Is there a gap in a qubit chain with the move 011 ↔ 110?

Each site of an infinite chain has the states |0⟩, |1⟩, and H = Σhᵢ, where hᵢ acts on 3 consecutive sites as 3P₁ + P₂, with orthogonal projectors on
P₁: 2|011⟩ − 3|110⟩
P₂: the span of |100⟩, |101⟩
Bound Δ, the infimum of the positive spectrum over all finite defects and domain walls between zero-energy states.

All bounds are rounded outwards (lower ones down, upper ones up). The percentage width comes from the printed bounds, as does the percentage after “at least”, which is rounded down.

The moves conserve the count N(1). Up to period 3, the repeating patterns on which no term acts are 0 and 1.

Upper bounds. H maps a finite defect in such patterns only to other shapes and positions of it, and any positive level among these is at least Δ (z is the Bloch phase per step, tried at ±1). A search of hundreds of defects for low levels gave these examples:
- …111 0 111… only hops, in steps of 2. On it 13H = 52 − 18z − 18z⁻¹. At z = 1 this is 16/13.
- …000 1 000… cannot move. On it H = 1.
- …000 111… reaches more than 1000 shapes. Keeping 3, 10, 40, 200, 1000 of them, always adding the narrowest neighbour (widths up to 4, 7, 10, 13, 17), and minimizing ⟨H²⟩/⟨H⟩, which ignores zero modes, gives Δ ≤ 0.906, 0.422, 0.3703, 0.36655, 0.36629.

On 4 sites, h₁+h₂ splits the strings on which it acts into connected classes:
0011 0110 1100: [[12,−18,0], [−18,39,−18], [0,−18,40]]/13, characteristic polynomial 169x³ − 1183x² + 1860x − 144, eigenvalues 0.0816, 2.22, 4.69
0100 (and 4 more with this spectrum): 1
0111 1101: [[12,−18], [−18,40]]/13, characteristic polynomial 13x² − 52x + 12, eigenvalues (26 − 2√130)/13, (26 + 2√130)/13
1011 1110: [[25,−18], [−18,27]]/13, characteristic polynomial 13x² − 52x + 27, eigenvalues (26 − 5√13)/13, (26 + 5√13)/13

On 5 sites, h₁+h₂+h₃ has these classes:
00011 00110 01100 11000: [[12,−18,0,0], [−18,39,−18,0], [0,−18,52,−18], [0,0,−18,40]]/13, characteristic polynomial 169x⁴ − 1859x³ + 6268x² − 6612x + 576, eigenvalues 0.0955, 1.85, 3.44, 5.62
00100 (and 7 more with this spectrum): 1
00111 01101 11001: [[12,−18,0], [−18,52,−18], [0,−18,40]]/13, characteristic polynomial 169x³ − 1352x² + 2536x − 624, eigenvalues 0.289, 2.41, 5.30
01011 01110 11010: [[25,−18,0], [−18,39,−18], [0,−18,40]]/13, characteristic polynomial 169x³ − 1352x² + 2887x − 1380, eigenvalues 0.671, 2.54, 4.79
01111 11011 11110: [[12,−18,0], [−18,52,−18], [0,−18,27]]/13, characteristic polynomial 169x³ − 1183x² + 1704x − 324, eigenvalues 0.224, 1.68, 5.09
10011 10110 11100: [[25,−18,0], [−18,52,−18], [0,−18,40]]/13, eigenvalues 1, 34/13, 70/13
10100 (and 1 more with this spectrum): 2
10111 11101: [[25,−18], [−18,40]]/13, eigenvalues 1, 4

A short certificate, checked exactly, is M = 0.07{h₁,h₂} + 0.43{h₂,h₃} + 0.43{h₃,h₄} + 0.07{h₄,h₅} + 0.25{h₁,h₃} + 0.5{h₂,h₄} + 0.25{h₃,h₅} + 0.1{h₁,h₄} + 0.9{h₂,h₅} + {h₁,h₅} + ΣᵢΣ_P aᵢ(P) g(P) Pᵢ ≥ 0, where h = Σg(P) P:
projector | g | a₁, a₂, a₃, a₄, a₅ | g − Σa
P₁ | 3 | 0.2, 0.95, 1, 0.5, 0.21 | 0.14
P₂ | 1 | 0.01, 0.01, 0.3, 0.46, 0.08 | 0.14
The anticommutators have total weight 1 at each distance up to 4, as in H², and farther terms commute and have products ≥ 0. So the translates of M add up to at most H² − 0.14H, and Δ ≥ 0.14.

Lower bounds. Let εₘ be the least nonzero level of m consecutive terms with open ends. Terms more than 2 apart commute, so their products are ≥ 0, and ‖h‖ ≤ 3. Squaring the block and adding its translates, as Knabe did, then gives Δ ≥ (mεₘ − 2² × 3)/(m − 2), which no length below makes positive. More flexibly, a semidefinite program makes Σᵢⱼhᵢhⱼ/(m − |i − j|) − γΣhᵢ/m + Y⊗1 − 1⊗Y ≥ 0 on the block, where Y acts on the excited states of m − 1 terms, within each class of strings that they connect. Over all translates Y cancels and only distant products are missing, so H² ≥ γH and Δ ≥ γ.
m | largest matrix | εₘ ≥ | in the class of | unknowns in Y | γ | seconds
3 | 4 | 0.0955 | 00011 | 17 | 0.262 | 0.05
4 | 6 | 0.0979 | 000011 | 47 | 0.310 | 0.1
5 | 10 | 0.0983 | 0000011 | 124 | 0.345 | 0.3
6 | 15 | 0.0984 | 00000011 | 327 | 0.3564 | 0.6
7 | 21 | 0.0984 | 000000011 | 874 | 0.3626 | 1
8 | 35 | 0.0984 | 0000000011 | 2375 | 0.3646 | 6
9 | 56 | 0.0984 | 00000000011 | 6554 | 0.36568 | 56

What mattered at m = 7. Each version of that inequality is limited by a worst block state (uncertified), whose products at distance 0, 1, … add up to about the best γ, in units of its energy. With Y = 0 it has ≈0, ≈0, <1, 1, 7, 44, 48% of its energy on successive terms, whereas Y forces equal shares.
version | % of its energy in the leading parts of h | products by distance | γ
Y = 0 | P₁: 54, P₂: 46 | 2.089, −2.694, 0.466, ≈0, ≈0, ≈0, ≈0 | none
no products beyond distance 2 | P₂: 55, P₁: 45 | 1.899, −1.555, −0.067 | 0.276
full | P₂: 53, P₁: 47 | 1.937, −1.562, −0.093, 0.039, 0.027, 0.011, 0.005 | 0.3626

So 0.36568 ≤ Δ ≤ 0.36629, a width of 0.17% of the upper bound. The level ε₉ ≤ 0.0985, with ≈0, ≈0, ≈0, ≈0, <1, 1, 7, 41, 51% of its energy on successive terms, lies at least 73% below Δ: the ends put it inside the bulk gap.